Choosing moments to bound the energy of a seven-site cluster with 12 bonds in the extended Hubbard model

The seven sites have one orbital each, and the 12 bonds are 1–2–3–4–5, 6–7, 1–5, 1–6, 1–7, 2–6, 2–7, 3–6 and 3–7. The Hamiltonian is H = −t Σ hᵢⱼ + U Σ nᵢ↑nᵢ↓ + V Σ (nᵢ − 1)(nⱼ − 1), where hᵢⱼ = Σσ (c†ᵢσ cⱼσ + h.c.) hops along a bond. Here t = 1, U = 4 and V = 1 on the bonds, so energies are in units of t.

E₀ is the lowest energy of this finite lattice model with six electrons. Which of 11 families of constraints raise a lower bound on it most cheaply?

Bounds are rounded outwards (lower ones down, upper ones up). Unless stated otherwise, gaps and percentages come from the printed numbers.

The one-electron levels are −3.764, −1.125, −0.618, 1 (twice), 1.618 and 1.889, so six free electrons close a shell below a gap of 1.618, at a total of −11.01. With the interaction, the best determinant found, which breaks spin symmetry with |n↑ − n↓| up to 0.45, gives E₀ ≤ −6.428, and a Lanczos vector of spin 0 over 1225 determinants gives E₀ ≤ −7.183. Their difference, 0.755, serves as the correlation energy.

A ground state makes the matrix ⟨A†B⟩ positive semidefinite for A, B in any list of operators, and has ⟨A†(Σnᵢ − 6)⟩ = 0, so the least ⟨H⟩ under these conditions is a lower bound. The first list has 1, cᵢσ, nᵢ, nᵢ↑nᵢ↓, cᵢ↑cᵢ↓, the spins Sᵢ and their adjoints. Averaging over spin rotations and the 12 permutations of the sites that preserve H leaves 52 unknown moments, and the bound is −10.272. No state has the optimal moments found. They make site 4 empty, single and double with probabilities p₀ = 0.000, p₁ = 1.000 and p₂ = 0.000, for which Cauchy–Schwarz limits √(⟨h₃₄⟩² + ⟨h₄₅⟩²) to √(8p₁)(√p₀ + √p₂) = 0.00, yet they have √(1.324² + 1.360²) = 1.90.

At site 1 the equations of motion are
  [c₁↑, H] = −c₂↑ − c₅↑ − c₆↑ − c₇↑ + 4n₁↓c₁↑ + φc₁↑,
  [n₁↓c₁↑, H] = 4n₁↓c₁↑ + φn₁↓c₁↑ − (n₁↓c₂↑ − S⁻₁c₂↓ + c†₂↓c₁↑c₁↓) − (n₁↓c₅↑ − S⁻₁c₅↓ + c†₅↓c₁↑c₁↓) − (n₁↓c₆↑ − S⁻₁c₆↓ + c†₆↓c₁↑c₁↓) − (n₁↓c₇↑ − S⁻₁c₇↓ + c†₇↓c₁↑c₁↓),
where φ = (n₂ − 1) + (n₅ − 1) + (n₆ − 1) + (n₇ − 1) is the potential of the other sites.
They suggest some of these 11 candidates, each taken together with adjoints, spin-rotated images and i ↔ j:
- Hubbard operators: nᵢ↓cᵢ↑ on the 7 sites
- bond hops: c†ᵢσ cⱼσ′ on the 12 bonds
- bond pairs: cᵢσ cⱼσ′ on the 12 bonds
- spin-dressed electrons: Sᶻᵢcⱼ↑ + S⁻ᵢcⱼ↓ on the 12 bonds
- charge-dressed electrons: nᵢcⱼ↑ on the 12 bonds
- pair-dressed holes: c†ⱼ↓cᵢ↑cᵢ↓ on the 12 bonds
- spin twists: Sᵢ×Sⱼ on the 12 bonds
- assisted hops: Σσ (nᵢ,−σ − ½)c†ᵢσ cⱼσ on the 12 bonds
- distant charge dressings: nᵢcₖ↑ on the 9 pairs i, k two bonds apart
- distant pairs: cᵢσ cₖσ′ on the 9 pairs i, k two bonds apart
- three-site operators: the spin-½ parts of c†cc, one factor per site, on the 18 connected triples

Each round tries every candidate left. The table gives the share of the remaining gap that it closes, and in brackets the moments that it adds. Of those that close at least 2% and a third of the round's largest share, the best per added moment is kept. A row ends when its family is kept. We stop after six rounds. Figures for sets whose bounds aren't printed use unrounded values.

candidate | round 1 | round 2 | round 3 | round 4 | round 5 | round 6
Hubbard operators | 58% (18)
bond hops | 72% (74) | 50% (68)
bond pairs | 37% (41) | 13% (35) | 24% (17)
spin-dressed electrons | 0% (67) | 41% (73) | 40% (59) | 34% (59) | 19% (53) | 30% (88)
charge-dressed electrons | 36% (66) | 48% (72) | 19% (58) | 25% (58) | 23% (52)
pair-dressed holes | 32% (60) | 2% (74) | 7% (59) | 16% (54) | 11% (48) | 15% (88)
spin twists | 0% (10) | 0% (10) | 1% (25) | 3% (25) | 0.1% (25) | <0.1% (25)
assisted hops | 32% (138) | 10% (125) | 35% (155) | 24% (155) | 20% (155) | 17% (133)
distant charge dressings | 13% (51) | 36% (60) | 20% (47) | 26% (47) | 16% (41) | 25% (37)
distant pairs | 4% (30) | 0% (25) | 11% (6) | 39% (22)
three-site operators | 0% (348) | 9% (412) | 37% (354) | 49% (340) | 45% (318) | 68% (404)

round | added | moments | largest block | seconds for the kept set | E₀ ≥ | gap/correlation energy
1 | Hubbard operators | 70 | 8 | 0.04 | −8.479 | 172%
2 | bond hops | 138 | 18 | 0.1 | −7.826 | 85%
3 | bond pairs | 155 | 18 | 0.1 | −7.674 | 65%
4 | distant pairs | 177 | 18 | 0.09 | −7.483 | 40%
5 | charge-dressed electrons | 229 | 18 | 0.1 | −7.414 | 31%
6 | distant charge dressings | 266 | 21 | 0.2 | −7.356 | 23%

The spin-dressed electrons work together with the Hubbard operators: they raise the bound by under 0.001 in round 1, but by 0.532 in round 2. Once the bond hops are in, the gain from charge-dressed electrons falls from 0.623 to 0.125. Leaving one family out of the final set multiplies its gap by 1.31 (Hubbard operators), 1.33 (bond hops), 2.3 (bond pairs), 1.52 (distant pairs), 1.46 (charge-dressed electrons) and 1.34 (distant charge dressings).

Here are some uncertified moments of the optima found, beside the symmetry-averaged trial state's.

moment | round 1 | round 2 | round 6 | trial state
⟨n₁⟩ | 0.962 | 0.989 | 1.080 | 1.165
⟨n₂⟩ | 0.744 | 0.717 | 0.640 | 0.572
⟨n₄⟩ | 0.922 | 0.936 | 0.960 | 0.978
⟨n₁↑n₁↓⟩ | 0.133 | 0.119 | 0.178 | 0.246
⟨n₂↑n₂↓⟩ | 0.043 | 0.054 | 0.049 | 0.046
⟨n₄↑n₄↓⟩ | 0.085 | 0.095 | 0.109 | 0.139
⟨h₁₂⟩ | 0.609 | 0.597 | 0.512 | 0.479
⟨h₁₅⟩ | 1.152 | 1.081 | 1.159 | 1.301
⟨h₂₆⟩ | 0.824 | 0.820 | 0.973 | 1.099
⟨h₄₅⟩ | 1.136 | 1.171 | 1.113 | 1.117

The mean occupations per one-electron orbital, each rounded on its own, are:

level | round 1 | round 2 | round 6 | trial state
−3.764 | 1.986 | 1.980 | 1.954 | 1.960
−1.125 | 1.690 | 1.706 | 1.749 | 1.817
−0.618 | 1.587 | 1.515 | 1.643 | 1.832
1.000 | 0.332 | 0.307 | 0.154 | 0.022
1.618 | 0.042 | 0.128 | 0.156 | 0.132
1.889 | 0.031 | 0.058 | 0.190 | 0.215

With the multipliers checked in interval arithmetic, the families kept give −7.356 ≤ E₀ ≤ −7.183. For other values of V, here is the bracket with the first list and Hubbard operators, and the share of it that one more family closes.

V | 0 | 0.5 | 2 | 4
E₀ ≤ | −6.502 | −6.786 | −8.456 | −13.400
E₀ ≥ | −7.482 | −7.943 | −10.147 | −16.333
bond hops | 26% | 41% | 69% | 55%
bond pairs | 12% | 16% | 10% | 22%
spin-dressed electrons | 70% | 55% | 10% | 5%
charge-dressed electrons | 22% | 36% | 74% | 71%
pair-dressed holes | 2% | 3% | 2% | 4%
spin twists | 0% | 0% | 0% | 0%
assisted hops | 6% | 10% | 8% | 4%
distant charge dressings | 4% | 22% | 63% | 49%
distant pairs | 0% | 0% | 0% | 0%
three-site operators | 14% | 11% | 7% | 8%